Replacing the long-range repulsion in a C₇H₇ radical with one pentagon by a short-range lower bound

The molecule is C₇H₇, with the SMILES [CH2]C=C1C=CC=C1. Its seven carbons, numbered in that order, have one π orbital each, and the seven bonds are 1–2–…–7 and 3–7. The Hamiltonian is H = −t Σ hᵢⱼ + U Σ nᵢ↑nᵢ↓ + Σ Vᵢⱼ(nᵢ − 1)(nⱼ − 1), where hᵢⱼ = Σσ (c†ᵢσ cⱼσ + h.c.) hops along a bond. Here t = 2.4 eV and U = 8 eV. The geometry is idealized as flat, with bonds of 1.4 Å, regular rings, radial bonds from the rings and 120° angles in the chains; 1–2–3–7 is trans. The last sum has each pair of atoms once. At r Å apart, Vᵢⱼ is the screened form U/(2√(1 + 0.6117r²)) rounded to 0.01 eV, which at the shortest distances gives 2.70 eV at 1.40 Å, 1.97 eV at 2.265 Å and 1.87 eV at 2.42 Å.

E₀ is the lowest energy of this finite Pariser–Parr–Pople model with seven π electrons. How much of the repulsion can a short-range model keep, while staying below it as an operator?

Bounds are rounded outwards (lower ones down, upper ones up), and the uniform repulsion W is rounded down. Errors come from the printed numbers.

Up to one-body terms the repulsion is ½Σᵢⱼ Vᵢⱼnᵢnⱼ, with Vᵢᵢ = U. Its rows are:
atom 1: 8.00, 2.70, 1.87, 1.60, 1.14, 1.06, 1.29
atom 2: 2.70, 8.00, 2.70, 1.82, 1.33, 1.33, 1.82
atom 3: 1.87, 2.70, 8.00, 2.70, 1.97, 1.97, 2.70
atom 4: 1.60, 1.82, 2.70, 8.00, 2.70, 1.97, 1.97
atom 5: 1.14, 1.33, 1.97, 2.70, 8.00, 2.70, 1.97
atom 6: 1.06, 1.33, 1.97, 1.97, 2.70, 8.00, 2.70
atom 7: 1.29, 1.82, 2.70, 1.97, 1.97, 2.70, 8.00

Put xᵢ = nᵢ − ρᵢ, with ρ = (0.96, 0.97, 0.95, 1.06, 1, 1, 1.06) rounded from the density of H's numerical ground state, so that Σxᵢ = 0; all eigenvalues below are on such neutral vectors. If V − W is positive semidefinite on them, dropping ½x·(V − W)x can only lower the energy. This is Onsager's argument, and it leaves the repulsion W and a one-body potential. The simpler model's ground state, tried in the full H, also gives an upper bound. A uniform on-site W can be as large as V's least eigenvalue, 4.705 eV, whose charge pattern is (0.21, −0.41, 0.69, −0.42, 0.17, 0.07, −0.31). With W = 4.7 eV, the dropped term's mean in H's numerical ground state is spread over V's eigenvectors as follows.

eigenvalue v | ⟨x²⟩ along it | ½(v − 4.7)⟨x²⟩
4.705 | 0.5198 | 0.001
4.846 | 0.5328 | 0.039
5.204 | 0.4682 | 0.118
6.156 | 0.3098 | 0.226
6.521 | 0.2037 | 0.185
8.565 | 0.1081 | 0.209

A small semidefinite program then chooses, for each of two ranges, a W that is positive semidefinite on neutral vectors and makes that mean nearly least, and V − W ⪰ 0 is checked exactly after rounding. The table has each entry where some W isn't 0.

atom or pair | V | W on-site | W up to one bond
1 | 8.00 | 5.43 | 6.65
2 | 8.00 | 4.69 | 5.67
3 | 8.00 | 4.32 | 5.40
4 | 8.00 | 4.79 | 5.77
5 | 8.00 | 4.92 | 5.90
6 | 8.00 | 4.58 | 5.89
7 | 8.00 | 5.19 | 5.68
1–2 | 2.70 | 0 | 1.00
2–3 | 2.70 | 0 | 0.35
3–4 | 2.70 | 0 | 0.44
3–7 | 2.70 | 0 | 0.44
4–5 | 2.70 | 0 | 0.67
5–6 | 2.70 | 0 | 0.62
6–7 | 2.70 | 0 | 0.64

Each interacting model's energy is certified by Cholesky factorization in every spin sector, in about 0.1 s. The best determinant found gives −11.344 eV, which is 1.339 eV above the last row's upper bound. Errors are measured from that bound, as shares of this correlation energy.

W | largest eigenvalue of V − W | dropped term's mean in H's state | Σ⟨nᵢ↑nᵢ↓⟩ in the simpler model | E₀ ≥ | E₀ ≤ | lower bound's error
none (Hartree) | 8.57 | 5.813 | 1.71 | −20.254 | −10.968 | 565%
uniform on-site | 3.87 | 0.778 | 1.17 | −13.522 | −12.615 | 63%
on-site | 3.64 | 0.648 | 1.15 | −13.382 | −12.625 | 52%
up to one bond | 1.59 | 0.183 | 1.10 | −12.871 | −12.677 | 14%
all of V | 0.00 | 0.000 | 1.08 | −12.684 | −12.683 | –

Cutting V off in the fluctuations x, while keeping the one-body potential, isn't safe. Taking U alone or U and the bonds' Vᵢⱼ as W leaves least eigenvalues of −3.30 and −3.45 eV in V − W, and gives energies of about −10.280 and −12.540 eV, both above E₀.